When does the finite-range well 1 − r³ first bind in two dimensions, |m| = 1? Pointwise and averaged bounds

Take H = −∇² − g v(r) (ħ = 1, mass ½) in the continuum in two dimensions, with v(r) = 1 − r³ for r < 1 and v = 0 beyond. Bound states with |m| = 1 appear at g = g₁, g₂, …. Write the radial function at zero energy as r f, and bound g₁ by iterating from f₀ = 1 − r²/2. Compare the start 1 − r⁴/3, and the case of |m| = 2.

Bounds are rounded outwards (lower ones down, upper ones up), and Temple's parameter ρ is rounded down. Errors and gaps come from the printed numbers.

Let h = Gf be the bounded solution of −h″ − 3h′/r = v f on r ≤ 1 with h′(1) = −2h(1), which joins on to the radial function 1/r outside. G has a positive kernel and eigenvalues 1/gⱼ, so g₁ lies between the extremes of f/Gf for any positive f (Collatz–Wielandt). Put fₙ₊₁ = Gfₙ.

v f₀ = 1 − r²/2 − r³ + r⁵/2
f₁ = 69/560 − r²/8 + r⁴/48 + r⁵/35 − r⁷/126
f₀/f₁ has its minimum 1/(69/560) = 560/69 ≈ 8.1159 at r = 0, and has its maximum (1/2)/(5/126) = 63/5 = 12.6 at r = 1. Indeed f₀ − (560/69)f₁ = r²(639 − 210r² − 288r³ + 80r⁵)/1242 ≥ 0.
v f₁ = 69/560 − r²/8 − 69r³/560 + r⁴/48 + 43r⁵/280 − 29r⁷/1008 − r⁸/35 + r¹⁰/126
f₂ = 81707/6350400 − 69r²/4480 + r⁴/192 + 69r⁵/19600 − r⁶/2304 − 43r⁷/17640 + 29r⁹/99792 + r¹⁰/4200 − r¹²/21168
f₁/f₂ has its minimum (69/560)/(81707/6350400) = 782460/81707 ≈ 9.5764 at r = 0, and has its maximum (5/126)/(4723/1241856) = 49280/4723 ≈ 10.434 at r = 1. Then f₃ and f₄ are found in the same way, but not written out.

G is symmetric, so aᵢ₊ⱼ = ∫₀¹ r³ v fᵢ fⱼ dr depends only on i + j, and each aₖ/aₖ₊₁ is a Rayleigh quotient above g₁.
a₀ = 1/4 − 1/6 − 1/7 + 1/32 + 1/9 − 1/44 = 1333/22176 ≈ 0.06011003
a₁ = 59057/10090080 ≈ 0.005852976, a₀/a₁ = 606515/59057 ≈ 10.26999
a₂ ≈ 0.0005767994, a₁/a₂ ≈ 10.14733
a₃ ≈ 0.00005697325, a₂/a₃ ≈ 10.12404
a₄ ≈ 5.630162×10⁻⁶, a₃/a₄ ≈ 10.11929

Temple's inequality needs a number ρ ≤ g₂. Here Tr G = ∫₀¹ r v dr/2 = 3/20 = 0.15, so g₁ ≤ a₁/a₂ ≤ 10.15 gives g₂ ≥ 1/(3/20 − 1/10.15) ≥ 19.4. With ρ = 19.4, g₁ ≥ (ρaₖ₊₁ − aₖ)/(ρaₖ₊₂ − aₖ₊₁) if the numerator is positive, and k = 0 gives about 0.0534377/0.00533693. The row for fₙ gives the extremes of fₙ₋₁/fₙ, and then Temple's lower and Rayleigh's upper bound from the unrounded moments up to a₂ₙ, each pair with its relative gap.

iterate | least ratio | greatest | gap/g₁ | Temple | Rayleigh | gap/g₁
f₁ | 8.1 | 12.6 | 44% | 10.01 | 10.148 | 1.4%
f₂ | 9.57 | 10.44 | 8.6% | 10.1141 | 10.1193 | 0.051%
f₃ | 9.98 | 10.177 | 1.9% | 10.11786 | 10.118090 | 0.0023%
f₄ | 10.088 | 10.130 | 0.42% | 10.1180249 | 10.1180353 | 0.00010%

A validated node count gives 10.11803268 < g₁ < 10.11803270, and g₂ ≈ 47.61. Measured from the middle of that interval, the last step divided the least ratio's error by 4.6 and Rayleigh's by 22. Knowing g₂ ≥ 47.6 would raise Temple's bound at f₂ to 10.118009, and cut its error from 0.039% to 0.00023%.

Starting instead from f₀ = 1 − r⁴/3:
v f₀ = 1 − r³ − r⁴/3 + r⁷/3
f₁ = 19/135 − r²/8 + r⁵/35 + r⁶/144 − r⁹/297
f₀/f₁ has its minimum 1/(19/135) = 135/19 ≈ 7.1053 at r = 0, and has its maximum (2/3)/(59/1232) = 2464/177 ≈ 13.921 at r = 1. Indeed f₀ − (135/19)f₁ = r²(62370 − 23408r² − 14256r³ − 3465r⁴ + 1680r⁷)/70224 ≥ 0.
v f₁ = 19/135 − r²/8 − 19r³/135 + 43r⁵/280 + r⁶/144 − r⁸/35 − 49r⁹/4752 + r¹²/297
f₂ = 573453/37945600 − 19r²/1080 + r⁴/192 + 19r⁵/4725 − 43r⁷/17640 − r⁸/11520 + r¹⁰/4200 + 49r¹¹/679536 − r¹⁴/66528
f₁/f₂ has its minimum (19/135)/(573453/37945600) ≈ 9.3129 at r = 0, and has its maximum (59/1232)/(13031/2882880) = 138060/13031 ≈ 10.595 at r = 1.
a₀ = 1/4 − 1/7 − 1/12 + 2/33 + 1/108 − 1/135 = 3587/41580 ≈ 0.08626744
a₁ = 10103/1225224 ≈ 0.008245839, a₀/a₁ = 1585454/151545 ≈ 10.46194
a₂ ≈ 0.0008097019, a₁/a₂ ≈ 10.18380
So a₁/a₂ gives g₁ ≤ 10.184, an error of 0.65% instead of 0.30%, and f₁/f₂ lies between 9.31 and 10.60, a gap of 13% instead of 8.6%.

For |m| = 2, the radial function is r²f, −h″ − 5h′/r = v f with h′(1) = −4h(1), and aᵢ₊ⱼ = ∫₀¹ r⁵ v fᵢ fⱼ dr. From f₀ = 1 − 2r²/3:
v f₀ = 1 − 2r²/3 − r³ + 2r⁵/3
f₁ = 2/35 − r²/12 + r⁴/48 + r⁵/45 − 2r⁷/231
f₀/f₁ has its minimum 1/(2/35) = 35/2 = 17.5 at r = 0, and has its maximum (1/3)/(13/1584) = 528/13 ≈ 40.615 at r = 1. Indeed f₀ − (35/2)f₁ = r²(2508 − 1155r² − 1232r³ + 480r⁵)/3168 ≥ 0.
v f₁ = 2/35 − r²/12 − 2r³/35 + r⁴/48 + 19r⁵/180 − 109r⁷/3696 − r⁸/45 + 2r¹⁰/231
f₂ = 16771/6652800 − r²/210 + r⁴/384 + 2r⁵/1575 − r⁶/2880 − 19r⁷/13860 + 109r⁹/432432 + r¹⁰/6300 − r¹²/22176
f₁/f₂ has its minimum (2/35)/(16771/6652800) = 380160/16771 ≈ 22.668 at r = 0, and has its maximum (13/1584)/(809/2882880) = 23660/809 ≈ 29.246 at r = 1.
a₀ = 1/6 − 1/6 − 1/9 + 2/45 + 4/33 − 4/117 = 131/6435 ≈ 0.02035742
a₁ = 9403/12972960 ≈ 0.0007248153, a₀/a₁ = 264096/9403 ≈ 28.08636
a₂ ≈ 0.000026763217, a₁/a₂ ≈ 27.08252
a₃ ≈ 9.9877201×10⁻⁷, a₂/a₃ ≈ 26.79612
a₄ ≈ 3.7398557×10⁻⁸, a₃/a₄ ≈ 26.70616
Tr G² = 11/6720 ≈ 0.0016369 and g₁ ≤ a₁/a₂ ≤ 27.09 allow ρ = 60.3. Temple's quotient at f₂ is about 0.0000334627/(1.25636×10⁻⁶), so the moments give 26.634 ≤ g₁ ≤ 26.707, while f₁/f₂ lies between 22.6 and 29.3. These gaps are 0.27% and 25% of the node count's g₁ ≈ 26.66.